Ising model on the trillium lattice, with J₁, J₂, J₃, W₁, W₂ and h

The infinite trillium lattice has sites (2,1,−1), (0,0,0), (−1,2,1), (1,−1,2), repeated with periods (4,0,0), (0,4,0) and (0,0,4), with metric R² = x² + y² + z². Each site has a spin σ = ±1, and H = Σ J σᵢσⱼ + Σ W σᵢσⱼσₖ − Σ h σᵢ, counting each pair once, with couplings labelled by symmetry class. W₁ acts on every image of the equilateral triangle (−2,1,−1), (0,0,0), (−1,2,1) (1 per site). W₂ acts on every image of the triangle (2,1,−1), (0,0,0), (−1,2,1) (6 per site).

class | R² | example | pairs per site
1 | 6 | (2,1,−1) to (0,0,0) | 3
2 | 14 | (0,0,0) to (3,2,1) | 6
3 | 16 | (0,0,0) to (4,0,0) | 3

Bound the ground-state energy per site, E₀, for (J₁, J₂, J₃, W₁, W₂, h) = (6, 2, 2, 3, −1, 44), (5, 5, 2, 1, −1, 1) and (4, 1, 1, −1, −1, 22).

With spatial averages M = ⟨σ⟩, C = ⟨σᵢσⱼ⟩ and T = ⟨σᵢσⱼσₖ⟩, the energy per site is E = 3J₁C₁ + 6J₂C₂ + 3J₃C₃ + W₁T₁ + 6W₂T₂ − hM. An inequality that holds in every state of a small cluster can be averaged over all the cluster's symmetry images. That makes it a linear constraint on these moments in any configuration, periodic or not. Below, a, b, c, … are the values on a cluster's sites, in order, and brackets give the classes of their pairs. Each step adds a constraint that the last optimum violates, and minimizes E again. The steps were picked from a wider search, with the final certificate known.

For (6, 2, 2, 3, −1, 44), E = −44M + 18C₁ + 12C₂ + 6C₃ + 3T₁ − 6T₂. Term by term, E ≥ −89 at the moments (M, C₁, C₂, C₃, T₁, T₂) = (1, −1, −1, −1, −1, 1).
On the pair a (2,1,−1), b (0,0,0) [in class 1], L₁ = ⟨(1−a)(1−b)⟩ = 1 − 2M + C₁ ≥ 0. It was −2 at the last optimum; now linear programming gives E ≥ −53 at (1, 1, −1, −1, −1, 1).
On (0,0,0), (4,0,0) [in class 3], L₂ = ⟨(1−a)(1−b)⟩ = 1 − 2M + C₃ ≥ 0. It was −2; now E ≥ −45 at (0, −1, −1, −1, −1, 1).
On the equilateral triangle a (1,3,−2), b (0,0,0), c (3,2,1) [all pairs in class 2], ⟨(a+b+c)²⟩ = 3 + 6C₂ ≥ 1, as the sum is odd, so L₃ = 1 + 3C₂ ≥ 0. It was −2; now E ≥ −37 at (0, −1, −1/3, −1, −1, 1).
On (0,0,0), (4,0,0), (2,1,3) [ac, bc in class 2; ab in 3], (a+b+c)² ≥ 1 gives L₄ = 1 + 2C₂ + C₃ ≥ 0. It was −2/3; now E ≥ −107/3 at (1/3, −1/3, −1/3, −1/3, −1, 1).
On (2,1,−1), (0,0,0), (−1,2,1) [ab, bc in 1; ac in 2; abc in T₂], L₅ = ⟨(1−a)(1−b)(1−c)⟩ = 1 − 3M + 2C₁ + C₂ − T₂ ≥ 0. It was −2; now E ≥ −25 at (1, 1, −1/3, 1, −1, −1/3).
On (−2,1,−1), (0,0,0), (−1,2,1), add these lines, whose means follow the arrows:
  −(a + b + c) → −3M
  −(ab + ac + bc) → −3C₁
  3abc → 3T₁
Over 2³ states the least sum is −3, so L₆ = 1 − M − C₁ + T₁ ≥ 0. It was −2; now E ≥ −71/3 at (1/3, −1/3, −1/3, −1/3, −1, −1).
On a (2,1,−1), b (0,0,0), c (4,0,0), d (3,2,1), e (2,1,3), add:
  −(a + c + d) − 2(b + e) → −7M
  −(ac + ad + cd) → −3C₁
  2be → 2C₂
  2(ae + bc) → 4C₃
  3acd → 3T₁
  2(abd + cde) → 4T₂
Over 2⁵ states the least sum is −5, so L₇ = 5 − 7M − 3C₁ + 2C₂ + 4C₃ + 3T₁ + 4T₂ ≥ 0. It was −16/3; now E ≥ −19 at (1, 1, −1/3, 1, 1, −1/3).
On the sites of L₅, L₈ = ⟨(1−a)(1+b)(1−c)⟩ = 1 − M − 2C₁ + C₂ + T₂ ≥ 0. It was −8/3; now E ≥ −93/5 at (3/5, 1/5, 1/5, 1/5, −1/5, −1/5).
On a (2,1,−1), b (0,0,0), c (4,0,0), d (3,2,1), e (1,−1,2), f (2,1,3) [ab, ac, ad, be, cd, df, ef in 1; ae, bd, bf, ce, cf, de in 2; af, bc in 3], ⟨(a+b+c+d+e+f−3)²⟩ = 15 − 36M + 14C₁ + 12C₂ + 4C₃ ≥ 1, so L₉ = 7 − 18M + 7C₁ + 6C₂ + 2C₃ ≥ 0. It was −4/5; now E ≥ −37/2 at (1/2, 0, 1/3, 0, −1/2, −1/6).
The certificate is E + 37/2 = (9/8)L₁ + (9/4)L₂ + (19/2)L₅ + (3/8)L₆ + (7/8)L₇ + (1/8)L₉, in which no term is negative. From above, a search of periodic cells suggests σ = −1 only where 2x + 2y + z ≡ 0, 1, 11 mod 12 (12-site cell). Per cell 18 of 36, 24 of 72 and 18 of 36 pairs are antiparallel, which matches the optimum, so E₀ = −37/2.
Relative to the ordering energy (a uniformly random configuration’s energy minus this one’s), 37/2, the gap went 381%, 186%, 143%, 100%, 93%, 35%, 28%, 2.7%, 0.54%, 0, and dropping one constraint reopens it to 3.5% (L₁), 24% (L₂), 57% (L₅), 1.7% (L₆), 7.1% (L₇) or 0.54% (L₉). The simpler choice of σ = −1 only where x + y − z ≡ 0 mod 8 (8-site cell) has moments (1/4, 0, 0, −1/2, −3/4, 1/4), so the certificate's nonzero terms are L₁ = 1/2 and L₉ = 3/2, and it lies (9/8)·(1/2) + (1/8)·(3/2) = 3/4 above the lower bound.

For (5, 5, 2, 1, −1, 1), E = −M + 15C₁ + 30C₂ + 6C₃ + T₁ − 6T₂. With L₁ to L₉, E ≥ −299/9 at (−7/9, −1, −1/3, −1/3, −1, 1).
On (2,1,−1), (0,0,0), (4,0,0) [ab, ac in 1; bc in 3], (a+b+c)² ≥ 1 gives L₁₀ = 1 + 2C₁ + C₃ ≥ 0. It was −4/3; now E ≥ −227/9 at (−7/9, −1, −1/3, 1, −1, 1).
On (−2,1,−1), (0,0,0), (−1,2,1) [all pairs in class 1], (a+b+c)² ≥ 1 gives L₁₁ = 1 + 3C₁ ≥ 0. It was −2; now E ≥ −71/3 at (−1/3, −1/3, −1/3, −1/3, −1, 1).
On the tetrahedron a (2,1,−1), b (0,0,0), c (−1,2,1), d (1,−1,2) [ac, ad, cd in class 2; abc, abd, bcd in T₂], ⟨(1−a)(1−b)(1−c)(1−d) + (1+a)(1−b)(1+c)(1+d)⟩ = 2 − 2M + 6C₂ − 6T₂, so L₁₂ = 1 − M + 3C₂ − 3T₂ ≥ 0. It was −8/3; now E ≥ −19 at (−1, −1/3, −1/3, −1/3, −1, 1/3).
On (−2,1,−1), (0,0,0), (−1,2,1) [all pairs in class 1; abc in T₁], L₁₃ = ⟨(1+a)(1+b)(1+c)⟩ = 1 + 3M + 3C₁ + T₁ ≥ 0. It was −4; now E ≥ −17 at (0, −1/3, −1/3, −1/3, 0, 0).
On a (2,1,−1), b (0,0,0), c (4,0,0), d (3,−2,1), e (3,2,1), f (1,−1,2), g (2,1,3) [ab, ac, ae, bf, cd, ce, df, eg, fg in 1; ad, af, bd, be, bg, cf, cg, dg, ef in 2; ag, bc, de in 3], ⟨(a+b+c+d+e+f+g)²⟩ = 7 + 18C₁ + 18C₂ + 6C₃ ≥ 1, so L₁₄ = 1 + 3C₁ + 3C₂ + C₃ ≥ 0. It was −4/3; now E ≥ −103/9 at (−1/9, 1/9, −1/3, −1/3, −1, 1/27).
On a (2,1,−1), b (0,0,0), c (4,0,0), d (3,−2,1), e (3,2,1), f (1,−1,2), g (2,1,3), add:
  bf + df + fg → 3C₁
  ad + af + bd + be + bg + cf + cg + dg + ef → 9C₂
  2(ag + bc + de) → 6C₃
  3ace → 3T₁
  abe + acd + ceg − (abf + bdf + bfg + cdf + dfg + efg) → −3T₂
Over 2⁷ states the least sum is −6, so L₁₅ = 2 + C₁ + 3C₂ + 2C₃ + T₁ − T₂ ≥ 0. It was −16/27; now E ≥ −11 at (0, 0, −1/3, 0, −1, 0).
The certificate is E + 11 = 3L₃ + (7/4)L₁₂ + (1/4)L₁₃ + (9/2)L₁₄ + (3/4)L₁₅. Take σ = −1 only where 2x + 2y + z ≡ 0, 2, 5, 6, 7, 10 mod 12 (12-site cell). Per cell 18 of 36, 48 of 72 and 18 of 36 pairs are antiparallel, which matches the optimum, so E₀ = −11.
Relative to the ordering energy, 11, the gap went 202%, 129%, 115%, 73%, 55%, 4.0%, 0, and dropping one constraint reopens it to 36% (L₃), 45% (L₁₂), 7.3% (L₁₃), 55% (L₁₄) or 4.0% (L₁₅). For general couplings the multipliers are (8J₂ + 6W₂ − 3J₁ − 3J₃ − h)/4 on L₃, (3J₁ − 9J₃ − 30W₂ + h)/16 on L₁₂, (J₁ − 3J₃ − 10W₂ − 5h)/16 on L₁₃, (9J₁ − 3J₃ + 6W₂ + 3h)/8 on L₁₄, (27J₃ − 9J₁ − 6W₂ − 3h)/16 on L₁₅ and (J₁ − 3J₃ + 2W₁ + 2W₂ + h)/2 on (1 + T₁). Varying h alone, the proof holds for 1 ≤ h ≤ 9/5.

For (4, 1, 1, −1, −1, 22), E = −22M + 12C₁ + 6C₂ + 3C₃ − T₁ − 6T₂. With L₁ to L₁₅, E ≥ −68/7 at (1/7, −1/7, 1/21, −5/7, 1, 1/3).
On a (2,1,−1), b (0,0,0), c (4,0,0), d (3,−2,1), e (3,2,1), f (2,1,3), add:
  −2(a + c + e) − 3(b + d + f) → −15M
  ab + ac + ae + cd + ce + ef → 6C₁
  2(bd + bf + df) + ad + be + cf → 9C₂
  2(af + bc + de) → 6C₃
  −2ace → −2T₁
  −(abe + acd + cef) → −3T₂
Over 2⁶ states the least sum is −7, so L₁₆ = 7 − 15M + 6C₁ + 9C₂ + 6C₃ − 2T₁ − 3T₂ ≥ 0. It was −20/7, but (1/7, −1/7, 11/21, −5/7, 1, 17/21) still reaches −68/7.
On the sites of L₁₃, L₁₇ = ⟨(1−a)(1−b)(1−c)⟩ = 1 − 3M + 3C₁ − T₁ ≥ 0. It was −6/7; now E ≥ −62/7 at (1/7, −1/7, 5/21, −5/7, 1/7, 11/21).
On the sites of L₁₅, add:
  −3(a + c + e + f) − 5(b + d + g) → −27M
  2(bf + df + fg) + ab + cd + eg → 9C₁
  3(bd + bg + dg) + ad + be + cg → 12C₂
  4(ag + bc + de) → 12C₃
  −3ace → −3T₁
  −(abe + acd + ceg) − 2(abf + cdf + efg) − 3(bdf + bfg + dfg) → −18T₂
Over 2⁷ states the least sum is −15, so L₁₈ = 5 − 9M + 3C₁ + 4C₂ + 4C₃ − T₁ − 6T₂ ≥ 0. It was −40/21; now E ≥ −17/2 at (1/2, 1/3, 0, 0, 1/2, 1/6).
The certificate is E + 17/2 = (15/8)L₂ + (9/2)L₅ + (1/16)L₁₂ + (1/16)L₁₆ + (11/16)L₁₇ + (3/16)L₁₈. Take σ = −1 only where 2x + 2y + z ≡ 0, 5, 7 mod 12 (12-site cell). Per cell 12 of 36, 36 of 72 and 18 of 36 pairs are antiparallel, which matches the optimum, so E₀ = −17/2.
Relative to the ordering energy, 17/2, the gap went 14%, 14%, 4.2%, 0, and dropping one constraint reopens it to 11% (L₂), 39% (L₅), 1.0% (L₁₆), 11% (L₁₇) or 4.2% (L₁₈). Dropping just L₁₂ costs nothing. As T₂ = 1/6 + (1/8)L₂ − (1/16)L₁₂ + (5/48)L₁₆ − (1/48)L₁₇ − (3/16)L₁₈, any configuration within ε of E₀ has 1/6 − ε ≤ T₂ ≤ 1/6 + (5/3)ε.

The searches whose results were kept took 1 s.